The dipole moment μ_y of β-propiolactone from energy bounds alone

β-Propiolactone, C₃H₄O₂, has the SMILES O=C1CCO1, whose order numbers its heavy atoms. The conformer taken has these (x, y, z) in Å and their images under x → −x: O1 (0, −0.14, 2.36), C2 (0, 0.05, 1.18), C3 (0, −0.77, −0.11), C4 (0, 0.61, −0.78), O5 (0, 1.27, 0.53), H on C3 (−0.89, −1.38, −0.25), H on C4 (−0.90, 0.87, −1.35). Ĥ is the Coulomb Hamiltonian of 28 electrons (10 more are frozen) in 15 orbitals: 6a′² 7a′² 8a′² 9a′² 10a′² 1a″² 11a′² 12a′² 2a″² 3a″² 13a′² 14a′² 4a″² 15a′² of Hartree–Fock (RHF) in cc-pVDZ, and the lowest of the 10 virtual combinations closest to the STO-3G space. Its rounded integrals define a finite-basis problem, not the continuum one. Energies are in mEh, with totals counted from E(RHF) = −265.657 Eh. The Fock levels are 6a′ −1464 (45% on O5), 7a′ −1379 (49% on O1), 8a′ −1058 (38% on C3), 9a′ −919 (35% on C4), 10a′ −759 (31% on O5), 1a″ −708 (26% on C4), 11a′ −697 (35% on O1), 12a′ −676 (44% on O1), 2a″ −574 (42% on H), 3a″ −565 (32% on O1), 13a′ −561 (25% on O1), 14a′ −522 (33% on O5), 4a″ −457 (43% on O5), 15a′ −444 (60% on O1) and 5a″ 249 (59% on C2). Percentages are uncertified weights of orbitals on atoms (all H together) and, below, of vectors in excitations i → a of the RHF determinant (only the largest are listed).

ψ is the lowest of 70 ¹A′ states (in Cs), and A is the dipole moment μ_y, Σqy over all charges q, about the centre of nuclear charge (in D). Operators are projected on these states. Enclose ⟨A⟩ in ψ from the concavity of the lowest energy of Ĥ + λA, using a sharp floor under the second level and these trial states, found anew at each λ in fixed orbitals: Ritz vectors in the Hartree–Fock determinant's Krylov spaces. Bounds are rounded outwards. Widths are taken from the printed bounds; other table entries, intermediate steps and diagnostics use unrounded values.

As exceptions, the worked example's bounds on ⟨A⟩, its δ, each λ* and ratios quoted in the text come from the printed numbers. The Ritz bound U is rounded up, and Temple's L down.

Shell by shell, RHF gives −0.496 (frozen electrons) − 2×2.109 (6a′) − 2×0.087 (7a′) + 2×1.786 (8a′) − 2×1.530 (9a′) + 2×1.340 (10a′) − 2×0.386 (1a″) − 2×0.194 (11a′) + 2×0.134 (12a′) + 2×2.733 (2a″) − 2×0.534 (3a″) − 2×0.349 (13a′) − 2×0.553 (14a′) − 2×1.739 (4a″) + 2×0.970 (15a′) ≈ −1.53. A's spectrum lies between A₋ = −13.9 and A₊ = 13.8. With ψ as a trial state, the lowest ¹A′ level of Ĥ + λ(A + 1.5) obeys E₀(λ) ≤ E₀(0) + λ(⟨A⟩ + 1.5). So ⟨A⟩ is enclosed by a Ritz bound U ≥ E₀(0) and Temple's L = E − σ²/(β − E) ≤ E₀(±λ), where E and σ are a trial state's mean energy and spread. β is the second level (at λ = 0, 90% 4a″ → 5a″) rounded down, and is proved by an untimed Cholesky factorization after lifting the lowest state. λ is in mEh per D.

Krylov 4 (4 functions) has U = −22.885. At λ = 10, L = −24.4588 − 20.699²/(445 + 24.4588) ≈ −25.372, so ⟨A⟩ ≥ −1.5 + (−25.372 + 22.885)/10 ≈ −1.75. At λ = −5, L = −22.9254 − 16.333²/(410 + 22.9254) ≈ −23.542, so ⟨A⟩ ≤ −1.5 + (−22.885 + 23.542)/5 ≈ −1.36.
λ | E | σ | β | L | ⟨A⟩
−20 | −26.874 | 20.9 | 354 | −28.021 | ≤ −1.24
−10 | −23.563 | 16.8 | 392 | −24.241 | ≤ −1.36
−5 | −22.925 | 16.3 | 410 | −23.542 | ≤ −1.36
−2 | −22.833 | 16.6 | 419 | −23.460 | ≤ −1.21
−1 | −22.848 | 16.8 | 422 | −23.486 | ≤ −0.89
0 | −22.886 | 17.1 | 425 | −23.537 | –
2 | −23.028 | 17.6 | 430 | −23.715 | ≥ −1.92
5 | −23.406 | 18.7 | 437 | −24.164 | ≥ −1.76
10 | −24.459 | 20.7 | 445 | −25.372 | ≥ −1.75
20 | −28.083 | 24.8 | 446 | −29.385 | ≥ −1.83
50 | −50.388 | 40.8 | 342 | −54.623 | ≥ −2.14

Summed over excited states, the uncertified curvature −E₀″(0) is χ = 2×1.55²/448 (90% 4a″ → 5a″) + 2×1.34²/543 (75% 3a″ → 5a″) + 2×1.33²/610 (84% 2a″ → 5a″) + … ≈ 0.0231. If the uncertainty δ = U − L(0) = 0.652 and χ stayed constant, ±λ would give a width of 2δ/λ + χλ, which is least, 0.35, at λ* = √(1.304/0.0231) ≈ 7.5. Of the actual 0.39, rounding aside, about 45% comes from curvature, 35% from the errors of L and the rest from the error of U. Upper bounds E cannot replace L: doing so at λ = ±0.5 would claim [−1.5547, −1.5435], and miss the true −1.5584.

For each trial space, trying round λ in a range set by λ*, the excitation gap and A's spread, and with the width in units of 0.0261, the distance from RHF's −1.5323 to the uncertified true −1.5584:
trial | dimension | ms each | δ | λ* | best λ tried | lower | upper | width
RHF | 1 | <0.1 | 62 | 73 | ±50 | −4.1 | 2.0 | 230
Krylov 2 | 2 | 0.3 | 12 | 32 | ±20 | −2.5 | −0.5 | 77
Krylov 4 | 4 | 0.6 | 0.65 | 7.5 | 10, −5 | −1.75 | −1.36 | 15
Krylov 6 | 6 | 0.8 | 0.014 | 1.1 | ±1 | −1.585 | −1.532 | 2.0
Krylov 8 | 8 | 1 | 0.00072 | 0.25 | ±0.2 | −1.565 | −1.552 | 0.50

From Krylov 4 to Krylov 8, δ shrinks 900-fold and the width 30-fold. The RHF value, −1.5323, is first excluded by Krylov 8, and that proves that correlation in this space lowers ⟨A⟩ by 0.019 to 0.033 D. ⟨A⟩ is negative, as Krylov 2 is the first to prove. Of the uncertified shift, −0.0261, changes of occupation (chiefly 1a″ −0.003, 3a″ −0.020, 4a″ −0.019 and 5a″ +0.045) supply 0.0859. The other −0.1120 is off-diagonal, A_pq times the density matrix, with its largest terms from 3a″–4a″ (2×2.60×(−0.0182) ≈ −0.095), 4a″–5a″ (2×0.976×(−0.0328) ≈ −0.064) and 3a″–5a″ (2×0.485×0.0366 ≈ 0.036).

Varying O1–C2 (moving its two sides rigidly), with new orbitals but λ kept near its best value above, Krylov 8 gives:
O1–C2 | RHF value | β − U | δ | λ | lower | upper
1.00 Å | −1.81 | 545 | 7.7×10⁻⁵ | ±0.1 | −1.8058 | −1.8023
1.20 Å | −1.532 | 448 | 0.00072 | ±0.2 | −1.565 | −1.552
1.40 Å | −1.28 | 335 | 0.0048 | ±0.5 | −1.368 | −1.333
1.60 Å | −1.084 | 255 | 0.012 | ±1 | −1.105 | −1.040
1.90 Å | −1.018 | 309 | 0.0011 | ±0.2 | −0.816 | −0.795

So ⟨A⟩ rises at each step from 1.00 Å to 1.90 Å.